Barta bounds for the 3pπ level of OLi¹⁰⁺ at R = 1.5

An electron in ℝ³ has H = −½Δ − 8/r_A − 3/r_B in atomic units, with A and B fixed 1.5 apart. With ξ = (r_A+r_B)/1.5 and η = (r_B−r_A)/1.5, 3pπ is ρe^(iφ)f(ξ)g(η), in cylindrical ρ and φ, where f has one node and g has no node. We enclose its energy E without any integral.

Bounds are rounded outwards (lower ones down, upper ones up). Gaps come from the printed bounds.

For E = −(8/9)p², 2r_Ar_B(H−E) acts on fg as the sum of
X = −(ξ²−1)∂² − 4ξ∂ + p²(ξ²−1) − 16.5ξ and Y = −(1−η²)∂² + 4η∂ + p²(1−η²) − 7.5η.
X's second eigenvalue α and Y's lowest β grow with p and cancel at 3pπ, so α + β ≥ 0 at some p proves E ≥ −(8/9)p². Barta's inequality, applied between the nodes, keeps them within the ranges of Xf/f and Yg/g for trial functions with the right numbers of nodes. These ratios have poles unless Xf and Yg vanish at the nodes.

From below, take p = 2.37, t = (ξ−1)/(ξ+1) in [0,1), and f = (ξ+1)^(1.49) e^(−2.37ξ)h(t). Then Xf/f has the term (4.74×3.49 − 16.5)ξ ≥ 0.0426, and the rest is −10.0426 − 3.7101t − [t(1−t)²h″ + (2 − 8.5t − 2.98t²)h′]/h. Put h = (t−0.22)exp(∫v dt) with v ≈ 0.0532, which makes Xf vanish at 0.22. That makes the rest
−1.0580 − 0.0918t + 0.0578t² − 0.0028t³,
whose turning and end values are −1.0580 at t = 0, −1.0960 at 0.85 and −1.0949 at 1. Adding the ξ term's 0.0426, α ≥ −1.054.
Put g = exp(∫v dη) with v = 1.91 + 0.31η. Then Yg/g = 5.6169 − 7.5η − 5.6169η² − (1−η²)(3.9581 + 1.1842η + 0.0961η²) + 4η(1.91 + 0.31η)
= 1.6588 − 1.0442η − 0.5149η² + 1.1842η³ + 0.0961η⁴,
whose turning and end values are 1.1000 at η = −1, 1.9218 at −0.42, 1.1035 at 0.68 and 1.3800 at 1. So β ≥ 1.100, α + β ≥ 0.046, and E ≥ −(8/9)(2.37)² ≥ −4.993. Here and below, coefficients are shown rounded, but each step and value uses the exact ones.

From above, take p = 2.353, and f = (ξ+1)^(1.506) e^(−2.353ξ)h(t). Then Xf/f has the term (4.706×3.506 − 16.5)ξ ≤ −0.000764, and the rest is −10.0992 − 3.7740t − [t(1−t)²h″ + (2 − 8.4t − 3.012t²)h′]/h. Put h = (t−0.2223)exp(∫v dt) with v = ℓ + (t−0.2223)(−0.005), where ℓ ≈ 0.0601 has the least degree that makes Xf vanish at 0.2223. That makes the rest
−1.2248 − 0.0128t + 0.0003t² − 0.0051t³ + 0.0007t⁴ − (3×10⁻⁵)t⁵,
which runs from −1.2248 at t = 0 to −1.2417 at 1. Adding the ξ term's −0.000764, α ≤ −1.225.
Put g = exp(∫v dη) with v = 2.082 + 0.092η. Then Yg/g = 5.5366 − 7.5η − 5.5366η² − (1−η²)(4.4267 + 0.3831η + 0.0085η²) + 4η(2.082 + 0.092η)
= 1.1099 + 0.4449η − 0.7503η² + 0.3831η³ + 0.0085η⁴,
whose turning and end values are −0.4600 at η = −1, 1.1934 at 0.46, 1.1852 at 0.81 and 1.1960 at 1. So β ≤ 1.196, α + β ≤ −0.029, and E ≤ −(8/9)(2.353)² ≤ −4.921.

At p = 2.37, α's floor −1.054 becomes −4.74 with the node 0.22 at 0.21 and −2.14 with the node 0.22 at 0.23. At p = 2.37, β's floor 1.100 becomes −6.26 without the coefficient 1.91 and −0.14 without the coefficient 0.31. Without (ξ+1)^(1.49), Xf/f would fall like −7.02ξ and give no bound.

Tuning p, the nodes and the polynomials in the two exponents, of the listed degrees in t and η, gives these bounds on E. It starts from a fit to the finite-difference results below. The slack is how far the floors lie under α and β at the true p.
degrees | lower | upper | gap/(−E) | slack under α, β | time
1, 0 | −8.36 | −3.30 | 103% | 0.002, 9 | 70 ms
1, 1 | −5.32 | −4.91 | 8.3% | 0.002, 1 | 70 ms
2, 2 | −4.966 | −4.930 | 0.73% | 8×10⁻⁵, 0.1 | 90 ms
2, 3 | −4.9402 | −4.9339 | 0.13% | 8×10⁻⁵, 0.02 | 80 ms
3, 4 | −4.93537 | −4.93455 | 0.017% | <10⁻⁶, 0.002 | 0.1 s
4, 6 | −4.9347742 | −4.9347646 | 0.00019% | <10⁻⁶, 2×10⁻⁵ | 0.1 s

Finite differences, uncertified, give E ≈ −4.93477 and α = −β ≈ −1.186, with f vanishing at t ≈ 0.222. At degree 2, the best Yg/g touches its floor at −1.00 (weight 0.08) and 0.67 (weight 0.92), the weights being the Lagrange multipliers of the search for the highest floor. As a distribution these have ⟨η⟩ = 0.54 and ⟨η²⟩ = 0.49, against the true 0.60 and 0.43.